Sobolev-type inequalities for a linear-plus-cubic potential in three dimensions

(a) A particle in three dimensions has H = −∇² + V with V = r³/4 + r/2 (ħ²/2m = 1). E₀ is its lowest energy with angular momentum ℓ = 1. Bound E₀ from below by integrals over the classically allowed region.
(b) As in (a), with V = 2r³ + r/2.
(c) As in (a), with V = 9r³ + r/2.

Bounds are rounded outwards (lower ones down, upper ones up), and integrals are rounded up. Gaps and percentages come from the rounded numbers as printed.

(a) Writing ψ = rYf(r), with Y a spherical harmonic, makes f a radial function in 5 dimensions, with ∇²f = f″ + 4f′/r and weight r⁴.

On the line, a well −v binds with energy at most κ², where κ^(2p − 1) = Cₚ∫vᵖ, C₁ = 1/2, C₂ = 3/16 and C₃ = 5/36 (Keller's sharp form of Sobolev's inequality). In the variable ln r, H ≥ μ says that the well r²(μ − V) binds with κ ≤ 3/2. V increases, so for μ = V(R) it is enough that Cₚ∫r^(2p − 1)(μ − V)ᵖ dr over (0, R) is at most (3/2)^(2p − 1).

With r = Rs, μ − V = a(1 − s³) + b(1 − s), where a = R³/4 and b = R/2. Let Iₚ = ∫r^(2p − 1)(μ − V)ᵖ over (0, R).

I₁ = R²(3a/10 + b/6) = 3R⁵/40 + R³/12. At R = 1.95, with each term rounded up, that is at most 2.115 + 0.618 = 2.733, within the allowed 3, so E₀ ≥ (1/4)·1.95³ + (1/2)·1.95 = 90519/32000 > 2.8287.

I₂ = R⁴(9a²/140 + 9ab/140 + b²/60) = 9R¹⁰/2240 + 9R⁸/1120 + R⁶/240. At R = 2.23, with each term rounded up, that is at most 12.22 + 4.92 + 0.52 = 17.66, within the allowed 18, so E₀ ≥ (1/4)·2.23³ + (1/2)·2.23 > 3.8873.

I₃ = R⁶(a³/60 + 131a²b/5460 + 109ab²/9240 + b³/504) = R¹⁵/3840 + 131R¹³/174720 + 109R¹¹/147840 + R⁹/4032. At R = 2.18, with each term rounded up, that is at most 31.09 + 18.84 + 3.9 + 0.28 = 54.11, within the allowed 2187/40, so E₀ ≥ (1/4)·2.18³ + (1/2)·2.18 > 3.6800.

Upper bound. The mean energy of any trial state is at least E₀. The state f = e^(−a²r²/2) has ⟨rⁿ⁺²⟩/⟨rⁿ⟩ = (n + 5)/(2a²) and ⟨r⟩ = 8/(3√π·a), and kinetic energy 5a²/2. So ⟨H⟩ = 5a²/2 + 2/(√π·a³) + 4/(3√π·a), which has a minimum near a = 0.960, and a = 19/20 gives E₀ ≤ 361/160 + 16000/(6859√π) + 80/(57√π) < 4.3642.

So 3.8873 ≤ E₀ ≤ 4.3642, a gap of 11% of the height above the bottom of the well. Numerically (uncertified) E₀ ≈ 4.35893. On the same scale the lower bounds 2.8287, 3.8873 and 3.6800 miss it by 35%, 11% and 16%, and the upper by 0.12%.

(b) With r = Rs, μ − V = a(1 − s³) + b(1 − s), where a = 2R³ and b = R/2.

I₁ = R²(3a/10 + b/6) = 3R⁵/5 + R³/12. At R = 1.35, with each term rounded up, that is at most 2.691 + 0.206 = 2.897, within the allowed 3, so E₀ ≥ 2·1.35³ + (1/2)·1.35 = 22383/4000 > 5.595.

I₂ = R⁴(9a²/140 + 9ab/140 + b²/60) = 9R¹⁰/35 + 9R⁸/140 + R⁶/240. At R = 1.51, with each term rounded up, that is at most 15.85 + 1.74 + 0.05 = 17.64, within the allowed 18, so E₀ ≥ 2·1.51³ + (1/2)·1.51 > 7.640.

I₃ = R⁶(a³/60 + 131a²b/5460 + 109ab²/9240 + b³/504) = 2R¹⁵/15 + 131R¹³/2730 + 109R¹¹/18480 + R⁹/4032. At R = 1.47, with each term rounded up, that is at most 43.13 + 7.19 + 0.41 + 0.01 = 50.74, within the allowed 2187/40, so E₀ ≥ 2·1.47³ + (1/2)·1.47 > 7.088.

Upper bound. The state f = e^(−a²r²/2) has ⟨rⁿ⁺²⟩/⟨rⁿ⟩ = (n + 5)/(2a²) and ⟨r⟩ = 8/(3√π·a), and kinetic energy 5a²/2. So ⟨H⟩ = 5a²/2 + 16/(√π·a³) + 4/(3√π·a), which has a minimum near a = 1.42, and a = 7/5 gives E₀ ≤ 49/10 + 2000/(343√π) + 20/(21√π) < 8.728.

So 7.640 ≤ E₀ ≤ 8.728, a gap of 12% of the height above the bottom of the well. Numerically (uncertified) E₀ ≈ 8.7073. On the same scale the lower bounds 5.595, 7.640 and 7.088 miss it by 36%, 12% and 19%, and the upper by 0.24%.

(c) With r = Rs, μ − V = a(1 − s³) + b(1 − s), where a = 9R³ and b = R/2.

I₁ = R²(3a/10 + b/6) = 27R⁵/10 + R³/12. At R = 1, with each term rounded up, that is at most 2.7 + 0.084 = 2.784, within the allowed 3, so E₀ ≥ 9 + 1/2 = 9.5.

I₂ = R⁴(9a²/140 + 9ab/140 + b²/60) = 729R¹⁰/140 + 81R⁸/280 + R⁶/240. At R = 1.12, with each term rounded up, that is at most 16.18 + 0.72 + 0.01 = 16.91, within the allowed 18, so E₀ ≥ 9·1.12³ + (1/2)·1.12 > 13.204.

I₃ = R⁶(a³/60 + 131a²b/5460 + 109ab²/9240 + b³/504) = 243R¹⁵/20 + 3537R¹³/3640 + 327R¹¹/12320 + R⁹/4032. At R = 1.1, with each term rounded up, that is at most 50.76 + 3.36 + 0.08 + 0.01 = 54.21, within the allowed 2187/40, so E₀ ≥ 9·1.1³ + (1/2)·1.1 = 12529/1000 = 12.529.

Upper bound. The state f = e^(−a²r²/2) has ⟨rⁿ⁺²⟩/⟨rⁿ⟩ = (n + 5)/(2a²) and ⟨r⟩ = 8/(3√π·a), and kinetic energy 5a²/2. So ⟨H⟩ = 5a²/2 + 72/(√π·a³) + 4/(3√π·a), which has a minimum near a = 1.90, and a = 15/8 gives E₀ ≤ 1125/128 + 4096/(375√π) + 32/(45√π) < 15.353.

So 13.204 ≤ E₀ ≤ 15.353, a gap of 14% of the height above the bottom of the well. Numerically (uncertified) E₀ ≈ 15.3104. On the same scale the lower bounds 9.500, 13.204 and 12.529 miss it by 38%, 14% and 18%, and the upper by 0.28%.